A moment hierarchy for Mn₂₄Cr₁₄ as a pentagonal icositetrahedron

Sites 1, 3, 4, 6, 7, 9, 10, 12, 13, 15, 16, 18, 20, 21, 23, 25, 26, 28, 30, 31, 33, 34, 36, 37 are Mn²⁺ (s = 5/2); sites 2, 5, 8, 11, 14, 17, 19, 22, 24, 27, 29, 32, 35, 38 are Cr³⁺ (s = 3/2). H = Σ J Sᵢ·Sⱼ over 60 bonds (model values, cm⁻¹):
J = 12 on 1–38, 3–22, 4–32, 6–22, 7–11, 9–19, 10–11, 11–12, 11–15, 13–32, 16–29, 18–19, 19–20, 19–26, 21–22, 22–23, 25–38, 28–29, 29–30, 29–36, 31–32, 32–33, 34–38, 37–38
J = 8 on 1–2, 2–3, 2–33, 4–5, 5–6, 5–12, 7–8, 8–9, 8–21, 10–17, 13–14, 14–15, 14–30, 16–17, 17–18, 20–24, 23–24, 24–25, 26–27, 27–28, 27–37, 31–35, 34–35, 35–36
J = 2 on 1–23, 3–4, 6–7, 9–10, 12–13, 15–16, 18–28, 20–21, 25–26, 30–31, 33–34, 36–37
It has 1.3×10²⁷ states and 24 site symmetries. Enclose its ground-state energy E₀.

Bounds are rounded outwards (lower ones down, upper ones up). Gaps and percentages come from the printed bounds.

Luttinger–Tisza. As a matrix, J + diag(μ) ⪰ 0 for μ = 11.1 on {1,3,4,6,7,9,10,12,13,15,16,18,20,21,23,25,26,28,30,31,33,34,36,37}, 36.7 on {2,5,8,14,17,24,27,35} and 73.3 on {11,19,22,29,32,38}. Then H + ½Σ μSᵢ² is a sum of squares, and E₀ ≥ −½Σ μ s(s+1) = −½(24×11.1×8.75 + 8×36.7×3.75 + 6×73.3×3.75) ≥ −2540.7. With s² instead, unentangled states have ⟨H⟩ ≥ −1657.6.

Or split H into solvable pieces and their symmetry images, and add up the minima. S(A) sums the spins on the sites A:
  11 S₁₁·S(7,10,12,15) ≥ −11×(3/2)×(10 + 1) = −181.5 [6 images]
  S₁·S(2,23,38) ≥ −(5/2)×(11/2 + 1) = −16.25 [24 images]
  7 S₂·S(1,3,33) ≥ −7×(3/2)×(15/2 + 1) = −89.25 [8 images]
Pairs in several pieces get their full J: 7 + 1 = 8 on 1–2; 2×1 = 2 on 1–23; 11 + 1 = 12 on 1–38 (and pairs equivalent by symmetry). So E₀ ≥ −6×181.5 − 24×16.25 − 8×89.25 = −2193. Luttinger–Tisza's optimum would make 11 S₁₁·S(7,10,12,15) ≈ −252, below its minimum.

Matrix-product states of spin 39 keeping 10, 30, 100 and 300 multiplets (280 s) certify E₀ ≤ −1815.0, −1832.1, −1837.9 and −1838.9. From below, minimize ⟨H⟩ over moments that obey ⟨O†O⟩ ≥ 0 for O in a growing span of operators, and two commutator conditions that any ground state meets. Quadratics are Sᵢ·Sⱼ, Sᵢ×Sⱼ and the symmetric traceless tensors SᵢᵃSⱼᵇ (also with i = j). Gaps are relative to the best trial energy, −1838.9:
  the identity and the 38 spins, which is Luttinger–Tisza with the best μ (37 moments, <0.1 s): E₀ ≥ −2539.6, gap 38%
  + quadratics on the 60 bonds (407 moments, 0.3 s): E₀ ≥ −1888.7, gap 2.7%
  + quadratics on 192 pairs within distance 2 (2415 moments, 16 s): E₀ ≥ −1843.4, gap 0.24%
  + ⟨[H, Sᵢ·Sⱼ×Sₖ]⟩ = 0 on connected sites (2415 moments, 13 s): no gain at this precision
  + ⟨[O†, [H, O]]⟩ ≥ 0 on bonds (2415 moments, 14 s): no gain at this precision
So −48.52 ≤ E₀/38 ≤ −48.39. Entanglement gains at least −1657.6 + 1838.9 = 181.3 cm⁻¹, and the enclosure's width, 4.5, is 2.5% of that.

The quadratics gain 696.2 in reaching −1843.4. That bound falls to −1915.1 (10% of the gain lost) without Sᵢ·Sⱼ, falls to −2288.7 (64% of the gain lost) without Sᵢ×Sⱼ and barely changes without the tensors.

Uncertified mean ⟨Sᵢ·Sⱼ⟩ in the last relaxation (trial state in brackets), for 228 of the 703 pairs:
  distance 1: −4.21 (−4.20) on 24 pairs like 1–2, 5.78 (5.79) on 12 pairs like 1–23, −4.07 (−4.07) on 24 pairs like 1–38
  distance 2: 6.08 (6.06) on 24 pairs like 1–3, −3.26 (−3.26) on 24 pairs like 1–22, −3.21 (−3.24) on 24 pairs like 1–24, 6.01 (6.00) on 24 pairs like 1–25
  distance 3: 5.83 (5.79) on 24 pairs like 1–4
  distance 4: −3.20 (−3.20) on 24 pairs like 1–5
  distance 5: 5.86 (5.78) on 24 pairs like 1–9
The pieces' gap of 19% arises as the trial state's unrounded correlations give 11 S₁₁·S(7,10,12,15) ≈ −179.0 against −181.5, S₁·S(2,23,38) ≈ −2 against −16.25 and 7 S₂·S(1,3,33) ≈ −88.2 against −89.25.

With ⟨H⟩ at most the trial energy, quadratics and commutators certify that in any ground state ⟨Sᵢ·Sⱼ⟩, averaged over the 12 pairs like 1–23, is in [4.65, 5.95], out of [−8.75, 6.25]. Likewise 1303.7 ≤ S(S+1) ≤ 1600.9, so the total spin is between 36 and 39.